Gap at charge neutrality of a Dirac cone in an oblique superlattice with plane group p1

In the infinite plane, H = σ·p + U + mσz with p = −i∇ and

U = 0.4 C₃
m = 0.2 − 0.4 C₁ − 0.3 C₂
C₁ = cos x
C₂ = sin y
C₃ = cos(x − y)

The coordinates are the phases of the reciprocal basis vectors b₁ and b₂, the second anticlockwise of the first, and energies are in units of ħ|b₁| times the cone's velocity. Reciprocal vectors G = (h, j) have integer entries, and |G|² = h² + 0.5hj + 2j². Number the bands in order as …, −1, 1, …, continuing from the bare cones. Bound Δ = min E₁(k) − max E₋₁(k).

Bounds, including those on ‖W‖ and |k| below, are rounded outwards (lower ones down, upper ones up). Percentages and bounds on Δ come from the printed numbers.

Subdivision bounds the two entries of W = U + mσz: −0.76 ≤ 0.2 − 0.4 C₁ − 0.3 C₂ + 0.4 C₃ ≤ 1.16 and −1.16 ≤ −0.2 + 0.4 C₁ + 0.3 C₂ + 0.4 C₃ ≤ 0.76. So ‖W‖ ≤ 1.16.

H has no lowest level, so a truncated matrix A gives no bound by itself. In the window |E| < 0.79, and for |k| ≤ 0.804, an omitted wave keeps a margin d = |G| − 0.804 − 1.16 − 0.79. If every d is positive, the omitted block of H − E has an inverse between ±1/d, even while W is being switched on. So by the Schur complement, with N states kept, bands −1 and 1 lie between levels N/2 and N/2 + 1 of A − R and the same levels of A + R, where R = Σ W|p⟩⟨p|W/d over the omitted states. A bound counts only if it falls inside the window. Where a coarse search puts the edges:

states | least d | E₋₁ at (0, 0), in A | certified | E₁ at (0, 0), in A | certified
22 | (√5 − 0.804) − 1.95 ≈ −0.52 | −0.1569 | no bound | 0.1569 | no bound
46 | (√10 − 0.804) − 1.95 ≈ 0.41 | −0.1566 | [−0.1596, −0.1536] | 0.1566 | [0.1536, 0.1596]
86 | (√20 − 0.804) − 1.95 ≈ 1.72 | −0.15640 | [−0.15641, −0.15639] | 0.15640 | [0.15639, 0.15641]

In A, E₋₁ is too low with 22 or 46 states, and E₁ is too high with 22 or 46 states. The zone is a polygon with corners (19/31, −14/31), (12/31, 14/31), (12/31, −17/31), (−12/31, 17/31), (−12/31, −14/31) and (−19/31, 14/31).

k | bare cones | E₋₁ | E₁
(0, 0) | 0, 0 | [−0.157, −0.156] | [0.156, 0.157]
(1/2, 0) | −0.50, 0.50 | [−0.343, −0.342] | [0.342, 0.343]
(0, 1/2) | −0.71, 0.71 | [−0.578, −0.577] | [0.577, 0.578]
(1/2, −1/2) | −0.79, 0.79 | [−0.682, −0.681] | [0.681, 0.682]
(19/31, −14/31) | −0.80, 0.80 | [−0.641, −0.640] | [0.640, 0.641]
(12/31, 14/31) | −0.80, 0.80 | [−0.662, −0.661] | [0.661, 0.662]

A is affine in k. On a triangle, the top Ritz value of A + R in the centre's states up to band −1 is convex, and so greatest at a corner. Six triangles give E₋₁ ≤ 0.179:

corners | top Ritz value there
(0, 0), (−12/31, −14/31), (−19/31, 14/31) | −0.068, −0.307, −0.339
(0, 0), (−12/31, 17/31), (−19/31, 14/31) | −0.040, −0.629, −0.631
(19/31, −14/31), (−12/31, −14/31), (0, 0) | −0.526, −0.474, −0.052
(19/31, −14/31), (−12/31, 17/31), (0, 0) | −0.082, −0.184, −0.138
(19/31, −14/31), (12/31, −17/31), (−12/31, −14/31) | −0.578, −0.645, −0.414
(19/31, −14/31), (12/31, 14/31), (−12/31, 17/31) | 0.179, −0.590, −0.340

For E₁, add to A − R a large multiple of the projector on the centre's states up to band −1. By its rank, the least eigenvalue is still at most the level that bounds E₁. That is concave, and so least at a corner. Six triangles give E₁ ≥ −0.184:

corners | least eigenvalue there
(0, 0), (−12/31, −14/31), (−19/31, 14/31) | 0.068, 0.303, 0.336
(0, 0), (−12/31, 17/31), (−19/31, 14/31) | 0.039, 0.629, 0.630
(19/31, −14/31), (−12/31, −14/31), (0, 0) | 0.524, 0.471, 0.052
(19/31, −14/31), (−12/31, 17/31), (0, 0) | 0.077, 0.179, 0.138
(19/31, −14/31), (12/31, −17/31), (−12/31, −14/31) | 0.577, 0.644, 0.411
(19/31, −14/31), (12/31, 14/31), (−12/31, 17/31) | −0.184, 0.589, 0.336

Conversely, E₋₁ ≥ −0.156383 at about (6×10⁻⁵, −0.002), found by the bisection below, and E₁ ≤ 0.156383 there too, so Δ ≤ 0.312766. The slack is the distance to that, as a share of its size. Now bisect the worst cell repeatedly, each half keeping its parent's bound if that is better.

triangles | max E₋₁ ≤ | min E₁ ≥ | Δ ≥ | slack | time
6 + 6 | 0.179 | −0.184 | −0.363 | 216% | 0.1 s
24 + 24 | −0.089 | 0.089 | 0.178 | 43% | 0.7 s
100 + 100 | −0.1557 | 0.1557 | 0.3114 | 0.44% | 2.7 s
400 + 400 | −0.156376 | 0.156376 | 0.312752 | 0.0045% | 12 s

So 0.312752 ≤ Δ ≤ 0.312766. Discarding the cells whose bounds rule them out puts the maximum within 0.008 of (0, −0.002) and the minimum within 0.008 of (0, −0.002), up to symmetry.